A moment hierarchy for Cr₁₀ as a closed ladder of 5 rungs with crossed diagonals

All 10 sites are Cr³⁺ (s = 3/2). H = Σ J Sᵢ·Sⱼ over 25 bonds (model values, cm⁻¹):
J = 10 on the path 1–2–…–10, 1–5, 1–7, 1–10, 2–6, 2–8, 3–7, 3–9, 4–8, 4–10, 5–9, 6–10
J = 8 on 1–6, 2–7, 3–8, 4–9, 5–10
It has 1,048,576 states and 320 site symmetries. Enclose its ground-state energy E₀.

Bounds are rounded outwards (lower ones down, upper ones up), and μ is rounded up. Gaps and percentages come from the printed bounds.

Luttinger–Tisza. The matrix J has det(x − J) = (x + 8)⁵(x − 48)(x² + 4x − 496)². Its lowest eigenvalue is about −24.361 (2-fold), so J + μ ⪰ 0 for μ = 24.37. Then H + ½Σ μSᵢ² is a sum of squares, and E₀ ≥ −½Σ μ s(s+1) = −½(10×24.37×3.75) ≥ −456.94. With s² instead, unentangled states have ⟨H⟩ ≥ −274.17.

Or split H into solvable pieces and their symmetry images, and add up the minima. S(A) sums the spins on the sites A:
  3 S(1,6)·S(2,5,7,10) ≥ −3×3×(6 + 1) = −63 [5 images]
  2 S(1,2,6,7)² ≥ 0; likewise S(1,5,6,10)², S(2,3,7,8)², S(3,4,8,9)² and S(4,5,9,10)²
Pairs in several pieces get their full J: 4 + 2×3 = 10 on 1–2; 2×4 = 8 on 1–6 (and pairs equivalent by symmetry). Subtract the squares' s(s+1) terms, 40×3.75 = 150. So E₀ ≥ −5×63 − 150 = −465. Luttinger–Tisza's optimum would make 3 S(1,6)·S(2,5,7,10) ≈ −72.8, below its minimum.

From above, couple spins of sizes a and b to c (a ⊗ b → c), step by step. In a coupled state Sᵢ acts as gᵢS(A) (projection theorem), with g = 1 at first. Joining A to B adds the energy K times the product S(A)·S(B), where K = Σ J gᵢgⱼ over the bonds between them:
  Align S(2,7) to 3: g = 1/2, inner bonds 8×2.25 = 18.
  Align S(3,8) to 3: g = 1/2, inner bonds 8×2.25 = 18.
  Align S(4,9) to 3: g = 1/2, inner bonds 8×2.25 = 18.
  Align S(5,10) to 3: g = 1/2, inner bonds 8×2.25 = 18.
  S₁ with S(2,7), 3/2 ⊗ 3 → 3/2: product (3.75 − 3.75 − 12)/2 = −6, K = 2×10×(1/2) = 10, energy −60; g scales by (3.75 − 6)/3.75 = −3/5 and 8/5.
  S(1,2,7) with S(3,8), 3/2 ⊗ 3 → 3/2: product (3.75 − 3.75 − 12)/2 = −6, K = 4×10×(1/2)×(4/5) = 16, energy −96; g scales by (3.75 − 6)/3.75 = −3/5 and 8/5.
  S(1,2,3,7,8) with S(4,9), 3/2 ⊗ 3 → 3/2: product (3.75 − 3.75 − 12)/2 = −6, K = 4×10×(1/2)×(4/5) = 16, energy −96; g scales by (3.75 − 6)/3.75 = −3/5 and 8/5.
  S(1,2,3,4,7,8,9) with S₆, 3/2 ⊗ 3/2 → 3: product (12 − 3.75 − 3.75)/2 = 2.25, K = 8×(−27/125) + 2×10×(36/125) = 4.032, energy 9.072; g scales by 1/2 and 1/2.
  S(1,2,3,4,6,7,8,9) with S(5,10), 3 ⊗ 3 → 0: product (0 − 12 − 12)/2 = −12, K = 2×10×(−27/250)×(1/2) + 4×10×(2/5)×(1/2) + 2×10×(1/2)×(1/2) = 11.92, energy −143.04.
So E₀ ≤ 4×18 − 60 − 2×96 + 9.072 − 143.04 = −313.968, with S = 0.

Matrix-product states of spin 0 keeping 10 and 24 multiplets (1 s) certify E₀ ≤ −348.04 and −348.328. From below, minimize ⟨H⟩ over moments that obey ⟨O†O⟩ ≥ 0 for O in a growing span of operators, and two commutator conditions that any ground state meets. Quadratics are Sᵢ·Sⱼ, Sᵢ×Sⱼ and the symmetric traceless tensors SᵢᵃSⱼᵇ (also with i = j). Gaps are relative to the best trial energy, −348.328:
  the identity and the 10 spins, which is Luttinger–Tisza with the best μ (3 moments, <0.1 s): E₀ ≥ −456.77, gap 31%
  + quadratics on the 25 bonds (25 moments, 0.1 s): E₀ ≥ −360.01, gap 3.4%
  + quadratics on all 45 pairs (29 moments, 0.1 s): E₀ ≥ −348.72, gap 0.11%
  + ⟨[H, Sᵢ·Sⱼ×Sₖ]⟩ = 0 (29 moments, <0.1 s): no gain at this precision
  + ⟨[O†, [H, O]]⟩ ≥ 0 (29 moments, 0.2 s): no gain at this precision
  + Sᵢ(Sⱼ·Sₖ) and Sᵢ·Sⱼ×Sₖ on connected sites (149 moments, 0.6 s): E₀ ≥ −348.334, gap 0.0017%
So −34.8334 ≤ E₀/10 ≤ −34.8328. Entanglement gains at least −274.17 + 348.328 = 74.158 cm⁻¹, and the enclosure's width, 0.006, is 0.0081% of that.

The quadratics gain 108.05 in reaching −348.72. That bound falls to −364.20 (14% of the gain lost) without Sᵢ·Sⱼ, falls to −421.22 (67% of the gain lost) without Sᵢ×Sⱼ and barely changes without the tensors.

Uncertified mean ⟨Sᵢ·Sⱼ⟩ in the last relaxation (trial state in brackets):
  distance 1: −2.19 (−2.19) on 20 pairs like 1–2, 2.25 (2.25) on 5 pairs like 1–6
  distance 2: 0.69 (0.69) on 20 pairs like 1–3
The pieces' gap of 33% arises as the trial state's unrounded correlations give 3 S(1,6)·S(2,5,7,10) ≈ −53 against −63 and 2 S(1,2,6,7)² ≈ 13 against 0.

With ⟨H⟩ at most the trial energy, quadratics and commutators certify that in any ground state ⟨Sᵢ·Sⱼ⟩, averaged over the 5 pairs like 1–6, is in [2.21, 2.25], out of [−3.75, 2.25]. Likewise S(S+1) ≤ 0.2, so the total spin is 0.